Magnetization steps of spins 1 on a polyhedron of 5 triangles and 7 pentagons

All 15 sites have spin s = 1. H = Σ J Sᵢ·Sⱼ over 25 bonds:
J = 1 on the path 1–2–…–15, 1–5, 1–8, 2–10, 3–12, 4–15, 6–14, 7–9, 7–14, 9–11, 11–13, 13–15
Bound the lowest energy E(S) of each total spin. With M the total Sᶻ, which M are provably the ground state's in H − hM?

Bounds on E(S) are rounded outwards (lower ones down, upper ones up), and the largest ε is rounded up. Gaps come from the printed bounds.

The polarized state has E(15) = 25×1 = 25. A magnon Σ uᵢS⁻ᵢ lowers this by ε if εuᵢ = Σⱼ J sⱼ(uᵢ − uⱼ). Here Σⱼ J sⱼ is 3 on {1…6,8,10,12,15} and 4 on {7,9,11,13,14}, which leads to ε(ε − 5)⁴(ε² − 6ε + 6)(ε⁴ − 12ε³ + 48ε² − 77ε + 41)² = 0. The largest ε is the top root of ε⁴ − 12ε³ + 48ε² − 77ε + 41, just under 5.8116 (2-fold). With each spin split into 2s spins 1/2, magnons are bosons whose hard cores and SᶻSᶻ repulsion (J > 0) only raise the energy, so E(15 − k) ≥ 25 − 5.8116k, and ε is the saturation field.

For S = 5, split H − 2M into solvable pieces, whose minima add up to a lower bound. S(A) sums the spins on the sites A, and a ⊗ b → c gives the sizes of two spins and of their sum. M′ is a piece's own M:
  0.5 S₁·S₂ − 0.5M′ is least at 1 ⊗ 1 → 0: 0.5×(−2) − 0.5×0 = −1; likewise S₁·S₅, S₂·S₃, S₃·S₄ and S₄·S₅
  0.75 S₁·S₈ − M′ is least at 1 ⊗ 1 → 1: 0.75×(−1) − 1×1 = −1.75; likewise S₂·S₁₀, S₃·S₁₂, S₄·S₁₅ and S₅·S₆
  0.25 S₁·S(2,5,8) is least at 1 ⊗ 3 → 2: 0.25×(−4) = −1; likewise S₂·S(1,3,10), S₃·S(2,4,12), S₄·S(3,5,15) and S₅·S(1,4,6)
  0.5 S(6,7,14)² − M′ is least at spin 0: 0.5×0 − 1×0 = 0; likewise S(7,8,9)², S(9,10,11)², S(11,12,13)² and S(13,14,15)²
Bonds in several pieces get their full J: 0.5 + 2×0.25 = 1 on 1–2; 0.75 + 0.25 = 1 on 1–8 (and bonds equivalent by symmetry). The pieces' fields total 1 + 2×0.5 = 2 on 1…5; 2×1 = 2 on 6…15. Subtract the squares' s(s+1) terms, 15. The sum is −5×1 − 5×1.75 − 5×1 − 15 = −33.75, so at M = S, E(S) ≥ −33.75 + 2S.

A moment bound minimizes ⟨H⟩ requiring only ⟨O†O⟩ ≥ 0 for spin polynomials O of a given degree, and that S² acts as S(S+1) in the moments used. From degree 2 it also uses two facts about a sector's lowest state: ⟨[H, Sᵢ·Sⱼ×Sₖ]⟩ = 0, and ⟨[O, [H, O]]⟩ ≥ 0 for O = Σ c Sᵢ·Sⱼ. At S = 5 the sizes are 15 (<0.1 s) and 618 (2 s) moments. Certified bounds on E(S), with the pieces retuned for each S:
S | multiplets | magnons ≥ | pieces ≥ | degree 1 ≥ | degree 2 ≥ | trial ≤
14 | 14 | 19.188 | 19.000 | 5.029 | 18.824 | 19.189
13 | 105 | 13.376 | 13.000 | −0.129 | 13.135 | 13.760
12 | 545 | 7.565 | 7.000 | −4.898 | 7.857 | 8.706
11 | 2170 | 1.753 | 1.000 | −9.280 | 2.982 | 4.003
10 | 6993 | −4.058 | −5.000 | −13.274 | −1.487 | −0.377
9 | 18,837 | −9.870 | −9.000 | −16.881 | −5.547 | −4.333
8 | 43,290 | −15.682 | −13.000 | −20.100 | −9.195 | −7.934
7 | 85,995 | −21.493 | −17.000 | −22.935 | −12.423 | −11.126
6 | 148,785 | −27.305 | −21.000 | −25.385 | −15.229 | −13.912
5 | 224,796 | −33.116 | −23.750 | −27.453 | −17.608 | −16.302
4 | 295,659 | −38.928 | −25.750 | −29.145 | −19.546 | −18.212
3 | 334,425 | −44.740 | −27.667 | −30.468 | −21.041 | −19.751
2 | 315,420 | −50.551 | −29.000 | −31.433 | −22.104 | −20.896
1 | 227,475 | −56.363 | −30.000 | −32.057 | −22.755 | −21.675
0 | 83,097 | −62.174 | −30.000 | −32.361 | −23.030 | −22.072

Relative to the spectrum's width, about 25 + 22.072 = 47.072, the worst gaps to the trial energies are 85% for magnons (at S = 0), 18% for pieces (at S = 1), 30% for degree 1 (at S = 14) and 2.8% for degree 2 (at S = 4).

M = S is lowest wherever its trial energy − hS is below the lower bound − hS′ of every other spin S′. That proves no step below saturation.